IMS localization for one electron and a row of nuclei

(a) One electron has H = −∇² − Σ2Zᵢ/rᵢ in Rydberg units, with fixed charges Z = (2, 3, 1) on a line at x = (0, 4, 8). Enclose its lowest energy E₀, without the nuclei's repulsion.
(b) As in (a), with x = (0, 10, 20).
(c) As in (a), with x = (0, 16, 32).

Bounds are rounded outwards (lower ones down, upper ones up), and each ramp's cost is rounded up. Percentage gaps come from the rounded numbers as printed.

(a) Sharing the kinetic energy in proportion to the charges gives the united atom's energy. The united atom gives E₀ ≥ −(2 + 3 + 1)² = −36. To use the distances, write H = ΣJHJ − Σ|∇J|² for cut-offs J on overlapping slabs, with ΣJ² = 1. A cosine ramp of width w costs π²/(4w²) < 5/(2w²), and a slab pays for its narrower ramp. With the kinetic energy a slab's own nucleus gives at least −Z², and each other one at least −2Z over its distance from the slab.

With the ramps on [7/4, 13/4] and [19/4, 25/4], the slabs give
  around x = 0: −4 − 8 − 8/19 − 10/9 = −2314/171 > −13.6
  around x = 4: −9 − 16/7 − 8/7 − 10/9 = −853/63 > −13.6
  around x = 8: −1 − 16/19 − 8 − 10/9 = −1873/171 > −11.0
and E₀ is at least the least of these.

The 1s state of charge Z has ⟨1/r⟩ = 1/R − (1/R + Z)e^(−2ZR) about a point at distance R. The 1s state at x = 4 gives E₀ ≤ −9 − 1 + 13e^(−24) − 1/2 + 13e^(−24)/2 < −10.4.

So −13.6 ≤ E₀ ≤ −10.4, a gap of 31% of the upper bound's size.

(b) The united atom gives E₀ ≥ −(2 + 3 + 1)² = −36.

With the ramps on [5, 9] and [11, 14], the slabs give
  around x = 0: −4 − 6 − 2/11 − 5/32 = −3639/352 > −10.34
  around x = 10: −9 − 4/5 − 1/3 − 5/18 = −937/90 > −10.42
  around x = 20: −1 − 4/11 − 6 − 5/18 = −1513/198 > −7.65
and E₀ is at least the least of these.

The 1s state at x = 10 gives E₀ ≤ −9 − 2/5 + 62e^(−60)/5 − 1/5 + 31e^(−60)/5 < −9.59.

So −10.42 ≤ E₀ ≤ −9.59, a gap of 8.7% of the upper bound's size.

(c) The united atom gives E₀ ≥ −(2 + 3 + 1)² = −36.

With the ramps on [10, 149/10] and [17, 22], the slabs give
  around x = 0: −4 − 60/11 − 20/171 − 250/2401 > −9.68
  around x = 16: −9 − 2/5 − 1/5 − 250/2401 > −9.71
  around x = 32: −1 − 4/17 − 6 − 1/10 = −1247/170 > −7.34
and E₀ is at least the least of these.

The 1s state at x = 16 gives E₀ ≤ −9 − 1/4 + 49e^(−96)/4 − 1/8 + 49e^(−96)/8 < −9.37.

So −9.71 ≤ E₀ ≤ −9.37, a gap of 3.6% of the upper bound's size.